Temple's inequality for the transverse-field Ising model on a square pyramid

The bonds ⟨ij⟩ are 1–2, 1–4, 1–5, 2–3, 2–5, 3–4, 3–5, 4–5. With Pauli matrices, H = Σ J ZᵢZⱼ − Σ h Xᵢ. Enclose the lowest eigenvalue E₀ for
  (a) J = −1; h = 1
  (b) J = −1; h = 4 on site 5 and 2 elsewhere
  (c) J = −1; h = 3

Bounds on energies and overlaps are rounded outwards (lower ones down, upper ones up). Percentages come from the rounded numbers as printed.

(a) No off-diagonal element is positive, so by Perron–Frobenius some ground state is nonnegative and has every symmetry. Up to the site permutations (1 2 3 4) and (1 3), and flipping all spins, the amplitudes (with their weights) are ψ₁ on ↑↑↑↑↑ (2), ψ₂ on ↓↑↑↑↑ (8), ψ₃ on ↑↑↑↑↓ (2), ψ₄ on ↓↓↑↑↑ (8), ψ₅ on ↓↑↓↑↑ (4), ψ₆ on ↓↑↑↑↓ (8). The weight w counts the configurations that share an amplitude. H is symmetric for the squared norm Σ wψ², and ⟨H⟩ = Σ wψ(Hψ)/Σ wψ². On the amplitudes, H acts as
  (Hψ)₁ = −8ψ₁ − 4ψ₂ − ψ₃
  (Hψ)₂ = −ψ₁ − 2ψ₂ − 2ψ₄ − ψ₅ − ψ₆
  (Hψ)₃ = −ψ₁ − 4ψ₆
  (Hψ)₄ = −2ψ₂ − ψ₄ − 2ψ₆
  (Hψ)₅ = −2ψ₂ + 3ψ₅ − 2ψ₆
  (Hψ)₆ = −ψ₂ − ψ₃ − 2ψ₄ − ψ₅ + 2ψ₆

Delete row and column 1. What is left maps (4, 2, 3, 2, 2) to (−18, −8, −15, −6, −10), so none of its levels is below the smallest entry-by-entry ratio of the second vector to the first (Barta). By interlacing, the second level of these equations is at least β = −5. Then ⟨(H − E₀)(H − β)⟩ ≥ 0 gives E₀ ≥ ⟨H⟩ − σ²/(β − ⟨H⟩), for a state of variance σ² with ⟨H⟩ < β (Temple), while E₀ ≤ ⟨H⟩.

ψ = (4, 1, 0, 0, 0, 0) has Hψ = (−36, −6, −4, −2, −2, −1), and
  ⟨ψ|ψ⟩ = 32 + 8 = 40
  ⟨ψ|Hψ⟩ = −288 − 48 = −336
  ⟨Hψ|Hψ⟩ = 2592 + 288 + 32 + 32 + 16 + 8 = 2968
So ⟨H⟩ = −336/40 = −42/5 = −8.4 and σ² = 2968/40 − (336/40)² = 3.64. In terms of the three sums, Temple's bound is (β⟨ψ|Hψ⟩ − ⟨Hψ|Hψ⟩)/(β⟨ψ|ψ⟩ − ⟨ψ|Hψ⟩), so E₀ ≥ [−5·(−336) − 2968]/[−5·40 + 336] = −161/17 ≥ −9.4706.

ψ = (16, 3, 2, 1, 1, 1) has Hψ = (−142, −26, −20, −9, −5, −6), and
  ⟨ψ|ψ⟩ = 512 + 72 + 8 + 8 + 4 + 8 = 612
  ⟨ψ|Hψ⟩ = −4544 − 624 − 80 − 72 − 20 − 48 = −5388
  ⟨Hψ|Hψ⟩ = 40328 + 5408 + 800 + 648 + 100 + 288 = 47572
So ⟨H⟩ = −5388/612 = −449/51 ≤ −8.8039 and σ² = 47572/612 − (5388/612)² ≈ 0.2230. Then E₀ ≥ [−5·(−5388) − 47572]/[−5·612 + 5388] = −2579/291 ≥ −8.8626. This state's squared overlap with the ground state is at least (β − ⟨H⟩)/(β − E₀) (Eckart), and so by the lower bound at least 0.984.

Hence −8.8626 ≤ E₀ ≤ −8.8039, a gap of 7.3% of the trial energy's depth below the best unsymmetrized configuration (at −8). Numerically (uncertified) E₀ ≈ −8.8285, so the lower bound has 58% of the slack.

(b) Now
  (Hψ)₁ = −8ψ₁ − 8ψ₂ − 4ψ₃
  (Hψ)₂ = −2ψ₁ − 2ψ₂ − 4ψ₄ − 2ψ₅ − 4ψ₆
  (Hψ)₃ = −4ψ₁ − 8ψ₆
  (Hψ)₄ = −4ψ₂ − 4ψ₄ − 4ψ₆
  (Hψ)₅ = −4ψ₂ − 4ψ₆
  (Hψ)₆ = −4ψ₂ − 2ψ₃ − 4ψ₄ − 2ψ₅ + 2ψ₆

Delete row and column 2. What is left maps (5, 3, 1, 1, 1) to (−52, −28, −8, −4, −10), so β = −52/5.

ψ = (4, 2, 2, 1, 1, 1) has Hψ = (−56, −22, −24, −16, −12, −16), and
  ⟨ψ|ψ⟩ = 32 + 32 + 8 + 8 + 4 + 8 = 92
  ⟨ψ|Hψ⟩ = −448 − 352 − 96 − 128 − 48 − 128 = −1200
  ⟨Hψ|Hψ⟩ = 6272 + 3872 + 1152 + 2048 + 576 + 2048 = 15968
So ⟨H⟩ = −1200/92 = −300/23 ≤ −13.0434 and σ² = 15968/92 − (1200/92)² ≈ 3.4329. Then E₀ ≥ [−(52/5)·(−1200) − 15968]/[−(52/5)·92 + 1200] = −545/38 ≥ −14.3422.

ψ = (14, 6, 7, 4, 3, 4) has Hψ = (−188, −78, −88, −56, −40, −52), and
  ⟨ψ|ψ⟩ = 392 + 288 + 98 + 128 + 36 + 128 = 1070
  ⟨ψ|Hψ⟩ = −5264 − 3744 − 1232 − 1792 − 480 − 1664 = −14176
  ⟨Hψ|Hψ⟩ = 70688 + 48672 + 15488 + 25088 + 6400 + 21632 = 187968
So ⟨H⟩ = −14176/1070 = −7088/535 ≤ −13.2485 and σ² = 187968/1070 − (14176/1070)² ≈ 0.1457. Then E₀ ≥ [−(52/5)·(−14176) − 187968]/[−(52/5)·1070 + 14176] ≥ −13.2998. This state's squared overlap with the ground state is at least 0.982.

Hence −13.2998 ≤ E₀ ≤ −13.2485, a gap of 0.98% of the trial energy's depth below the best unsymmetrized configuration (at −8). Numerically E₀ ≈ −13.2594, so the lower bound has 79% of the slack.

(c) Now
  (Hψ)₁ = −8ψ₁ − 12ψ₂ − 3ψ₃
  (Hψ)₂ = −3ψ₁ − 2ψ₂ − 6ψ₄ − 3ψ₅ − 3ψ₆
  (Hψ)₃ = −3ψ₁ − 12ψ₆
  (Hψ)₄ = −6ψ₂ − 3ψ₄ − 6ψ₆
  (Hψ)₅ = −6ψ₂ + ψ₅ − 6ψ₆
  (Hψ)₆ = −3ψ₂ − 3ψ₃ − 6ψ₄ − 3ψ₅ + 2ψ₆

Delete row and column 2. What is left maps (3, 3, 2, 1, 2) to (−33, −33, −18, −11, −20), so β = −11.

ψ = (4, 2, 2, 1, 1, 1) has Hψ = (−62, −28, −24, −21, −17, −19), and
  ⟨ψ|ψ⟩ = 32 + 32 + 8 + 8 + 4 + 8 = 92
  ⟨ψ|Hψ⟩ = −496 − 448 − 96 − 168 − 68 − 152 = −1428
  ⟨Hψ|Hψ⟩ = 7688 + 6272 + 1152 + 3528 + 1156 + 2888 = 22684
So ⟨H⟩ = −1428/92 = −357/23 ≤ −15.5217 and σ² = 22684/92 − (1428/92)² ≈ 5.6408. Then E₀ ≥ [−11·(−1428) − 22684]/[−11·92 + 1428] = −218/13 ≥ −16.7693.

ψ = (16, 9, 7, 7, 5, 6) has Hψ = (−257, −141, −120, −111, −85, −93), and
  ⟨ψ|ψ⟩ = 512 + 648 + 98 + 392 + 100 + 288 = 2038
  ⟨ψ|Hψ⟩ = −8224 − 10152 − 1680 − 6216 − 1700 − 4464 = −32436
  ⟨Hψ|Hψ⟩ = 132098 + 159048 + 28800 + 98568 + 28900 + 69192 = 516606
So ⟨H⟩ = −32436/2038 ≤ −15.9156 and σ² = 516606/2038 − (32436/2038)² ≈ 0.1803. Then E₀ ≥ [−11·(−32436) − 516606]/[−11·2038 + 32436] ≥ −15.9523. This state's squared overlap with the ground state is at least 0.992.

Hence −15.9523 ≤ E₀ ≤ −15.9156, a gap of 0.46% of the trial energy's depth below the best unsymmetrized configuration (at −8). Numerically E₀ ≈ −15.9254, so the lower bound has 73% of the slack.